Bounds on the spin states of a dimer of σ-bonded four-orbital ions with 14 electrons

The cluster has eight orbitals and 14 electrons, with model parameters in eV:
- ion A: orbitals σ, a, b and c at ε = 0; U = 4, J = 0.8
- ion B: orbitals σ, a, b and c at ε = −1; U = 4, J = 0.8
Each atom has Σ εᵢnᵢ + U Σ nᵢ↑nᵢ↓, plus Kanamori's (U − 5J/2)nᵢnⱼ − 2J Sᵢ·Sⱼ + J(c†ᵢ↑c†ᵢ↓cⱼ↓cⱼ↑ + h.c.) for each pair of its orbitals. The hopping −t Σσ (c†ᵢσ cⱼσ + h.c.) has t = 0.4 for A(σ)–B(σ).

E(S) is this finite model's lowest energy with total spin S, measured from 89 eV, the rounded minimum without hopping. Which spin is lowest, and how much of the Hilbert space does a proof need?

Bounds are rounded outwards (lower ones down, upper ones up, after a tiny safety margin that can shift even round values). Unless stated otherwise, differences and percentages come from the printed numbers, and those marked ≤ are rounded up.

Write n(s) for an atom with n electrons and spin s. The atomic multiplets used below are
- A: 6(1) at 33.6; 6(0) at 35.2 and 38.4; 7(1/2) at 48; 8(0) at 64
- B: 6(0) at 29.2 and 32.4; 7(1/2) at 41; 8(0) at 56

Sort the states of spin S into classes by the multiplet on each atom. If a state's parts have lengths xₖ, then ⟨H⟩ ≥ Σ fₖxₖ² − 2Σ τₖₗxₖxₗ, where fₖ is class k's atomic energy and τₖₗ, for l < k, is the norm of the hopping between two classes. So this comparison matrix's lowest eigenvalue bounds E(S) from below. H also conserves the parity of the electron count in each of {A(σ), B(σ)}, A(a), A(b), A(c), B(a), B(b) and B(c), so each parity sector can have its own matrix, and E(S) is at least the least of their bounds. Numerically a lowest state lies in (even, even, even, even, even, even, even) for S = 0 and (odd, even, odd, even, even, even, even) for S = 1. There the matrix has five classes for S = 0 and two classes for S = 1.

class | A B | f | τ to earlier rows, S = 0 | τ to earlier rows, S = 1 | x² at the bound, S = 1 | true weight
1 | 7(1/2) 7(1/2) | 0 | – | – | 0.800 | 0.800
2 | 6(1) 8(0) | 0.6 | no such state | 0.400 to 1 | 0.200 | 0.200
3 | 6(0) 8(0) | 2.2 | 0.490 to 1 | no such state | – | –
4 | 8(0) 6(0) | 4.2 | 0.490 to 1 | no such state | – | –
5 | 6(0) 8(0) | 5.4 | 0.283 to 1 | no such state | – | –
6 | 8(0) 6(0) | 7.4 | 0.283 to 1 | no such state | – | –

With their entries unrounded, the matrices' lowest eigenvalues are at least −0.1805 and −0.2001. Next, keep all states below a cut in f. Alone they give an upper bound. Keeping their coupling to the rest, whose own block is replaced by floors from its comparison matrix, gives a lower bound. For S = 1 the cuts keep 22, 28 and 28 of 28 states. The last row is a verified diagonalization, and the others took 0.05 s in all.

method | E(0) | E(1)
classes by charge alone | ≥ −0.206 | ≥ −0.246
classes by multiplet | ≥ −0.181 | ≥ −0.246
classes by multiplet and parity | ≥ −0.181 | ≥ −0.201
cut at 1 eV | [−0.181, 0.001] | [−0.201, −0.199]
cut at 3 eV | [−0.181, −0.104] | [−0.201, −0.199]
cut at 6 eV | [−0.181, −0.170] | [−0.201, −0.199]
all states | [−0.1805, −0.1804] | [−0.2001, −0.1999]

For S = 1 the multiplet bound in the sector shown is tight to 10⁻⁶ eV before rounding. The ground state is a triplet, and the singlet is 19.4 to 19.7 meV higher. Given its upper bound, the rows down to classes by multiplet already exclude the other spin shown.

With every hopping scaled, the bound by multiplet and parity and a numerical eigenvector give these brackets.

factor | E(0) | E(1) | width/|E(1)|
0.25 | [−0.01195, −0.01194] | [−0.01623, −0.01622] | ≤0.07%
0.5 | [−0.04719, −0.04718] | [−0.06056, −0.06055] | ≤0.02%
1.5 | [−0.38134, −0.38133] | [−0.37083, −0.37082] | ≤0.01%
2 | [−0.63077, −0.63076] | [−0.55441, −0.55440] | ≤0.01%